Freezing one spin at a time: a lower bound for a C₁₄H₁₄ dication with one hexagon in the Hubbard model

The neutral parent is C₁₄H₁₄, with the SMILES [CH2]C=C(C=C)c1cc([CH2])cc(C=C)c1. Its 14 carbons, numbered in that order, have one π orbital each, and the 14 bonds are 1–2–3–4–5, 6–7–8–9, 10–11–12–13, 3–6, 6–14, 8–10 and 11–14. The Hamiltonian is H = −t Σ hᵢⱼ + U Σ nᵢ↑nᵢ↓, where hᵢⱼ = Σσ (c†ᵢσ cⱼσ + h.c.) hops along a bond. Here t = 1 and U = 2, so energies are in units of t.

We bound E₀, the lowest energy of this finite lattice model with 12 π electrons, from below using only 14×14 matrices.

Bounds are rounded outwards (lower ones down, upper ones up), unless marked “about”. Gaps and percentages come from the printed numbers.

The Hückel levels are ±2.323, ±1.887, ±1.526, ±1.118, ±1, ±0.682 and 0 (twice), so 12 free electrons close a shell below a gap of 0.682. Minimizing the one-body part and the interaction separately gives about −17.07. From above, the best determinant found gives −11.796 and a matrix-product state of bond dimension 200 gives E₀ ≤ −12.759, a correlation energy of 0.963.

Every multiplet has a state with six electrons of each spin. Write H = H↑ + H↓, where H↑ has the up spins' one-body terms and half of the interaction. The down electrons don't move in H↑ (a Falicov–Kimball model), so its minimum is found by freezing them on six atoms, raising those by 1, and filling the lowest six levels. H↓ has the same minimum. There are 3,003 patterns, in 1,839 symmetry classes, and all were bounded in interval arithmetic in 0.2 s. These are the lowest eight and the highest two. A bond is cut if just one of its ends holds a frozen electron.

frozen on | equivalent patterns | bonds cut | moving electrons there | energy ≥
{1, 3, 5, 7, 9, 10} | 1 | 10 | 1.31 | −6.8568
{1, 5, 7, 9, 10, 14} | 1 | 9 | 1.28 | −6.8527
{1, 3, 5, 7, 9, 14} | 1 | 10 | 1.32 | −6.8498
{1, 3, 5, 9, 10, 14} | 1 | 10 | 1.33 | −6.8394
{1, 3, 7, 9, 10, 14} | 2 | 11 | 1.35 | −6.8231
{1, 3, 5, 7, 9, 13} | 1 | 9 | 1.32 | −6.8082
{1, 5, 7, 9, 10, 12} | 1 | 9 | 1.30 | −6.8064
{1, 3, 5, 9, 10, 13} | 1 | 9 | 1.31 | −6.8054
{2, 4, 8, 11, 12, 13} | 1 | 9 | not unique | −5.9216
{2, 6, 8, 11, 12, 13} | 2 | 10 | not unique | −5.9087

With {1, 3, 5, 7, 9, 10} frozen, the filled levels are −2.067, −1.550, −1.255, −0.923, −0.618 and −0.443, and the next is 0.669. Before rounding, the filled levels add up to the table's first energy, so E₀ ≥ 2×(−6.8568) = −13.7136. That closes 78% of the distance from −17.07 to the upper bound and leaves 99% of the correlation energy.

Nothing yet makes the frozen and the moving electrons share one density, as the two spins do at Sᶻ = 0 in any multiplet. Adding Σ wᵢ(nᵢ↑ − nᵢ↓) to H↑ and subtracting it from H↓ leaves H unchanged, and keeps the halves mirror images. A moving electron now pays wᵢ and a frozen one −wᵢ. The table gives mean densities per spin and atom for the pattern above, each rounded on its own, and tuned values of w, with w₁ = 0.

equivalent atoms | frozen | moving | trial state | w
1, 5 | 1 | 0.21 | 0.41 | 0
2, 4 | 0 | 0.68 | 0.46 | 0.1
3 | 1 | 0.28 | 0.37 | 0.04
6 | 0 | 0.61 | 0.46 | 0.11
7 | 1 | 0.25 | 0.39 | 0.01
8 | 0 | 0.63 | 0.45 | 0.12
9 | 1 | 0.13 | 0.32 | −0.1
10 | 1 | 0.24 | 0.42 | 0.03
11 | 0 | 0.59 | 0.47 | 0.1
12 | 0 | 0.49 | 0.50 | 0.09
13 | 0 | 0.56 | 0.49 | 0.06
14 | 0 | 0.45 | 0.40 | 0.02

lowest patterns now | bonds cut | filled levels' sum ≥ | Σw over the pattern | energy ≥
{1, 4, 6, 9, 11, 13} | 11 | −6.2130 | 0.27 | −6.4830
{3, 7, 8, 11, 13, 14} | 10 | −6.1296 | 0.35 | −6.4796
{2, 3, 7, 8, 13, 14} | 9 | −6.1280 | 0.35 | −6.4780
{1, 3, 4, 9, 11, 13} | 9 | −6.2769 | 0.2 | −6.4769
{1, 4, 6, 8, 10, 12} | 11 | −6.0247 | 0.45 | −6.4747
{1, 4, 7, 8, 13, 14} | 9 | −6.1646 | 0.31 | −6.4746

So E₀ ≥ 2×(−6.4830) = −12.9660, and the gap shrinks by 78%, to 21% of the correlation energy. For other U and electron numbers N the same steps give:

U | N | a lowest pattern at w = 0 | bonds cut | E₀ ≥ | with tuned w | E₀ ≤ (determinant)
−4 | 12 | {2, 4, 6, 8, 11, 13} | 14 | −33.228 | −32.640 | −30.476
0.5 | 12 | {1, 3, 5, 7, 9, 10} | 10 | −16.080 | −15.825 | −15.741
4 | 12 | {1, 5, 7, 9, 10, 14} | 9 | −11.710 | −10.781 | −8.127
8 | 12 | {1, 5, 7, 9, 10, 14} | 9 | −9.678 | −8.754 | −5.503
16 | 12 | {1, 5, 7, 9, 10, 13} | 8 | −8.315 | −7.609 | −4.451
2 | 10 | {1, 9, 10, 12, 13} | 5 | −13.842 | −13.139 | −11.970
2 | 14 | {1, 3, 5, 6, 8, 11, 13} | 13 | −12.087 | −12.087 | −10.634